Free energy of a spin-5/2 Heisenberg cluster on an open chain of 3

Quantum spins a, b, c of size 5/2 have H = ΣJ S·S′ = a·b − b·c. With ħ and Boltzmann's constant 1, bound F = −T ln Z at T = 3.

Bounds are rounded outwards (lower ones down, upper ones up), and the gaps between them come from the printed numbers.

There are 6³ = 216 states. With X = S(S + 1) = 35/4, the means mₙ of Hⁿ over them are m₁ = 0, m₂ = ΣJ²XX′/3 = ((35/4)² + (35/4)²)/3 = 1225/24 and, with no triangles, m₃ = −ΣJ³XX′/6 = −((35/4)² − (35/4)²)/6 = 0. Exact integer traces give the next ones as 1712305/288, 0, 1013583235/1152, 0.

Adding angular momenta, a·b ≥ −35/4 and −b·c ≥ −25/4, so H ≥ −15. Likewise a·b ≤ 25/4 and −b·c ≤ 35/4, so H ≤ 15.

Z/216 is the mean over the spectrum of φ(x) = exp(−(1/3)x), whose derivatives alternate in sign. A Gauss, Radau or Lobatto rule replaces the spectrum by a few weighted nodes with the same first K moments. It fixes none, one or both of those two ends as nodes, and the others are the roots of an orthogonal polynomial. By Hermite's remainder it overestimates Z if it has a node at −15, and otherwise underestimates it.
K = 2: Radau gives (49/265) φ(−15) + (216/265) φ(245/72) ≈ 27.44 + 0.26, so F ≥ −26.091.
   Radau gives (216/265) φ(−245/72) + (49/265) φ(15) ≈ 2.534 + 0.001, so F ≤ −18.916.
K = 3: Lobatto gives (49/432) φ(−15) + (167/216) φ(0) + (49/432) φ(15) ≈ 16.834 + 0.773 + 0.001, so F ≥ −24.731.
   Gauss, from the roots of 24x² − 1225, gives 0.5000 φ(−35√6/12) + 0.5000 φ(35√6/12) ≈ 5.4103 + 0.0462, so F ≤ −21.216.
K = 4: Radau, from the roots of 50100x² − 282708x − 1595195, gives 0.06912 φ(−15) + 0.5914 φ(−3.487) + 0.3395 φ(9.130) ≈ 10.258 + 1.891 + 0.016, so F ≥ −23.622.
   Radau, from the roots of 50100x² + 282708x − 1595195, gives 0.339454 φ(−9.13022) + 0.5914 φ(3.487) + 0.06912 φ(15) ≈ 7.1206 + 0.1850 + 0.0005, so F ≤ −22.091.
K = 5: Lobatto, from the roots of 10020x² − 319039, gives 0.049704 φ(−15) + 0.450296 φ(−5.6427) + 0.450296 φ(7√16310055/5010) + 0.0497035 φ(15) ≈ 7.38 + 2.95 + 0.07 + 0.0003, so F ≥ −23.152.
   Gauss, from the roots of 60x³ − 6989x, gives 0.2191 φ(−√104835/30) + 0.5618 φ(0) + 0.2191 φ(√104835/30) ≈ 7.999 + 0.562 + 0.006, so F ≤ −22.569.
K = 6: Radau, from the roots of x³ − 5.992x² − 82.67x + 190.8, gives 0.03495 φ(−15) + 0.3101 φ(−7.782) + 0.4918 φ(2.100) + 0.1631 φ(11.67) ≈ 5.187 + 4.150 + 0.244 + 0.003, so F ≥ −22.907.
   Radau, from the roots of x³ + 5.992x² − 82.67x − 190.8, gives 0.16313 φ(−11.674) + 0.49183 φ(−2.1003) + 0.3101 φ(7.782) + 0.03495 φ(15) ≈ 7.989 + 0.991 + 0.023 + 0.0002, so F ≤ −22.718.

Twenty traces took <0.01 s. Gaps are relative to −T ln 216 − F, which is 6.67 at the last row's midpoint, and K = 11 is skipped.
K | F ≥ | F ≤ | gap
6 | −22.907 | −22.718 | 2.8%
7 | −22.836 | −22.780 | 0.84%
8 | −22.809 | −22.794 | 0.22%
9 | −22.8031 | −22.7996 | 0.052%
10 | −22.80117 | −22.80050 | 0.010%
12 | −22.800814 | −22.800789 | 0.00037%
13 | −22.8008030 | −22.8007988 | 6.3×10⁻⁵%
For the lower bound at K = 6, the floor −14.02 from a certified diagonalization gives −22.865.

Lieb's coherent-state bounds put Z/216 between those of classical spins of lengths S and S + 1. On this tree they are products of sinh(u)/u over bonds, where u is |J|/T times the two lengths. The shorter spins have u = 25/12 (×2) and the longer ones 49/12 (×2), so −28.03 ≤ F ≤ −19.96.

The susceptibility has χT = tr M²e^(−H/T)/Z, with M = ΣSᶻ. The same rules bound that trace, on the spectrum weighted by M², and it is divided by the opposite bound on Z. The mean of M² over all states is ΣX/3 = 35/4, that of M²H is (2/9)ΣJXX′ = 0, and higher powers of H give 285425/864, 0, 110498675/3456, 0. With K = 12:
T | F ≥ | F ≤ | χT ≥ | χT ≤
12 | −66.587 | −66.586 | 8.375 | 8.376
6 | −36.193 | −36.192 | 7.518 | 7.519
3 | −22.801 | −22.800 | 5.867 | 5.868
3/2 | −17.525 | −17.519 | 4.27 | 4.31
3/4 | −15.59 | −15.45 | 2.71 | 4.25